A particle in a polyiamond of 42 triangles

·· ·· ·· ·· ·· ▲A ▼B ▲C ··
▲D ▼E ▲F ▼G ▲H ▼I ▲J ▼K ▲L
▼M ▲N ▼O ▲P ▼Q ▲R ▼S ▲T ▼U
▲V ▼W ▲X ▼Y ▲Z ▼a ▲b ▼c ▲d
▼e ▲f ▼g ▲h ▼i ▲j ▼k ·· ··
·· ▼l ▲m ▼n ▲o ▼p ·· ·· ··

These equilateral triangles of side 1 are joined along their common edges. Bound the lowest eigenvalue λ₁ of the continuum −∇² with hard walls. Which corners limit the accuracy?

Bounds are rounded outwards (lower ones down, upper ones up), and the tabulated levels μ are rounded down. Gaps come from the printed bounds.

The area is 21√3/2, so Faber–Krahn gives λ₁ ≥ 0.9990. Along the three lattice directions, chord lengths ℓ are at most (6, 5, 5) in P, X, Y and Z; (6, 5, 4) in H, I, J, Q, R, S, a, g, h and i; (5, 5, 4) in F, N, O, T, W, b, c and j. Each chord costs at least π²/ℓ², |∇ψ|² is 2/3 of the three squared derivatives' sum, and no triangle, listed or not, has a smaller Σ1/ℓ² than the first, so λ₁ ≥ (2π²/3)(1/36 + 1/25 + 1/25) ≥ 0.7091.

Crouzeix–Raviart functions are linear on each triangle and match only at edge midpoints. Their lowest level μ obeys μu = 16u − 4s, where s sums u over the other edges of an edge's two triangles. By Collatz–Wielandt, the largest s/u for any positive u on the 54 inner edges bounds μ from below:

edge | u | s | s/u ≤
AB | 11 | 31 + 9 = 40 | 3.637
AI | 31 | 11 + 53 + 50 = 114 | 3.678
BC | 9 | 11 + 19 = 30 | 3.334
CK | 19 | 9 + 41 + 20 = 70 | 3.685
DE | 11 | 13 + 26 = 39 | 3.546
DM | 13 | 11 + 34 = 45 | 3.462
EF | 26 | 11 + 33 + 53 = 97 | 3.731
FG | 33 | 26 + 53 + 43 = 122 | 3.697
FO | 53 | 26 + 33 + 59 + 80 = 198 | 3.736
GH | 43 | 33 + 53 + 74 = 160 | 3.721
HI | 53 | 31 + 43 + 74 + 50 = 198 | 3.736
HQ | 74 | 43 + 53 + 91 + 90 = 277 | 3.744
IJ | 50 | 31 + 53 + 41 + 62 = 187 | 3.740
JK | 41 | 19 + 50 + 62 + 20 = 151 | 3.683
JS | 62 | 50 + 41 + 81 + 59 = 231 | 3.726
KL | 20 | 19 + 41 + 14 = 74 | 3.700
LU | 14 | 20 + 32 = 52 | 3.715
MN | 34 | 13 + 59 + 53 = 125 | 3.677
NO | 59 | 53 + 34 + 53 + 80 = 220 | 3.729
NW | 53 | 34 + 59 + 37 + 68 = 198 | 3.736
OP | 80 | 53 + 59 + 91 + 96 = 299 | 3.738
PQ | 91 | 74 + 80 + 96 + 90 = 340 | 3.737
PY | 96 | 80 + 91 + 90 + 98 = 359 | 3.740
QR | 90 | 74 + 91 + 81 + 91 = 337 | 3.745
RS | 81 | 62 + 90 + 91 + 59 = 302 | 3.729
Ra | 91 | 90 + 81 + 94 + 75 = 340 | 3.737
ST | 59 | 62 + 81 + 32 + 45 = 220 | 3.729
TU | 32 | 14 + 59 + 45 = 118 | 3.688
Tc | 45 | 59 + 32 + 51 + 26 = 168 | 3.734
VW | 37 | 53 + 17 + 68 = 138 | 3.730
Ve | 17 | 37 + 25 = 62 | 3.648
WX | 68 | 53 + 37 + 90 + 73 = 253 | 3.721
XY | 90 | 96 + 68 + 73 + 98 = 335 | 3.723
Xg | 73 | 68 + 90 + 50 + 65 = 273 | 3.740
YZ | 98 | 96 + 90 + 94 + 86 = 366 | 3.735
Za | 94 | 91 + 98 + 86 + 75 = 350 | 3.724
Zi | 86 | 98 + 94 + 70 + 59 = 321 | 3.733
ab | 75 | 91 + 94 + 51 + 43 = 279 | 3.720
bc | 51 | 45 + 75 + 43 + 26 = 189 | 3.706
bk | 43 | 75 + 51 + 35 = 161 | 3.745
cd | 26 | 45 + 51 = 96 | 3.693
ef | 25 | 17 + 50 + 24 = 91 | 3.640
fg | 50 | 73 + 25 + 24 + 65 = 187 | 3.740
fl | 24 | 25 + 50 + 13 = 88 | 3.667
gh | 65 | 73 + 50 + 70 + 49 = 242 | 3.724
hi | 70 | 86 + 65 + 49 + 59 = 259 | 3.700
hn | 49 | 65 + 70 + 23 + 23 = 181 | 3.694
ij | 59 | 86 + 70 + 35 + 29 = 220 | 3.729
jk | 35 | 43 + 59 + 29 = 131 | 3.743
jp | 29 | 59 + 35 + 14 = 108 | 3.725
lm | 13 | 24 + 23 = 47 | 3.616
mn | 23 | 49 + 13 + 23 = 85 | 3.696
no | 23 | 49 + 23 + 14 = 86 | 3.740
op | 14 | 29 + 23 = 52 | 3.715

So μ ≥ 16 − 4×337/90 = 46/45, from QR. Liu's bound 1/λ₁ ≤ 1/μ + (0.1893h)² allows for what such functions miss on triangles of side h. With h = 1 it gives λ₁ ≥ 0.9861. From above, take a continuous piecewise linear ψ with these values on the lattice with h = 1/2, where dots lie on the wall:

                         ·   ·   ·
                       ·   2   2   ·
     ·   ·   ·   ·   ·   4   5   3   ·
   ·   3   5   6   8   9   9   7   4   ·
 ·   3   7  10  13  14  14  11   7   3   ·
   ·   5  11  16  18  18  15  11   5   ·
     ·   9  16  19  20  18  13   7   ·
   ·   6  13  18  20  19  14   8   3   ·
 ·   4  10  15  18  17  14   8   ·   ·   ·
   ·   5  10  13  14  12   7   ·
     ·   5   8  10   9   6   ·
       ·   3   5   5   4   ·
         ·   ·   ·   ·   ·

With Σψ² = 8215 and Σψψ′ = 22832 over neighbouring pairs, λ₁ ≤ 32(24645 − 22832)/(24645 + 22832) ≤ 1.222. On finer meshes, the same two methods give:

h | edges | μ | lower | upper | gap/upper | time
1/2 | 234 | 1.1428 | 1.131 | 1.212 | 6.7% | 20 ms
1/4 | 972 | 1.1606 | 1.157 | 1.183 | 2.2% | 30 ms
1/8 | 3960 | 1.1666 | 1.1658 | 1.1737 | 0.67% | 0.1 s
1/16 | 15984 | 1.1686 | 1.1684 | 1.1710 | 0.22% | 1.4 s (also bounding λ₂ to λ₅)

The finest mesh also proves λ₂ ≥ ρ = 2.45. For a normalized trial state u of energy Λ < ρ and a field σ with div σ = −Λu, let η² = ∫|σ − ∇u|². Lehmann–Goerisch gives 1/λ₁ ≤ 1/Λ + ρη²/(Λ²(ρ − Λ)).

degree | triangles | η² | lower | upper Λ | gap/upper | time
2 | 168 | 0.00393 | 1.1651 | 1.17266 | 0.64% | 20 ms
4 | 168 | 0.00069 | 1.1688 | 1.1702 | 0.12% | 30 ms
2 | 264, graded | 0.00066 | 1.1690 | 1.17032 | 0.11% | 30 ms
4 | 360, graded | 3.72×10⁻⁶ | 1.1696924 | 1.1696996 | 0.00062% | 80 ms

At a corner of angle θ, ψ grows as r to the power 180°/θ. With degree 4 and no grading, the small triangles that touch singular corners hold these shares of η²:

corner shared by | angle | exponent | share
MNVW | 240° | 3/4 | 30.1%
AGHI | 240° | 3/4 | 29.3%
bcdk | 240° | 3/4 | 23.8%
TUcd | 240° | 3/4 | 16.1%
Ve | 120° | 3/2 | 0.1%
op | 120° | 3/2 | 0.1%
the other six together | – | – | 0.4%

The rest of the mesh holds 0.1%.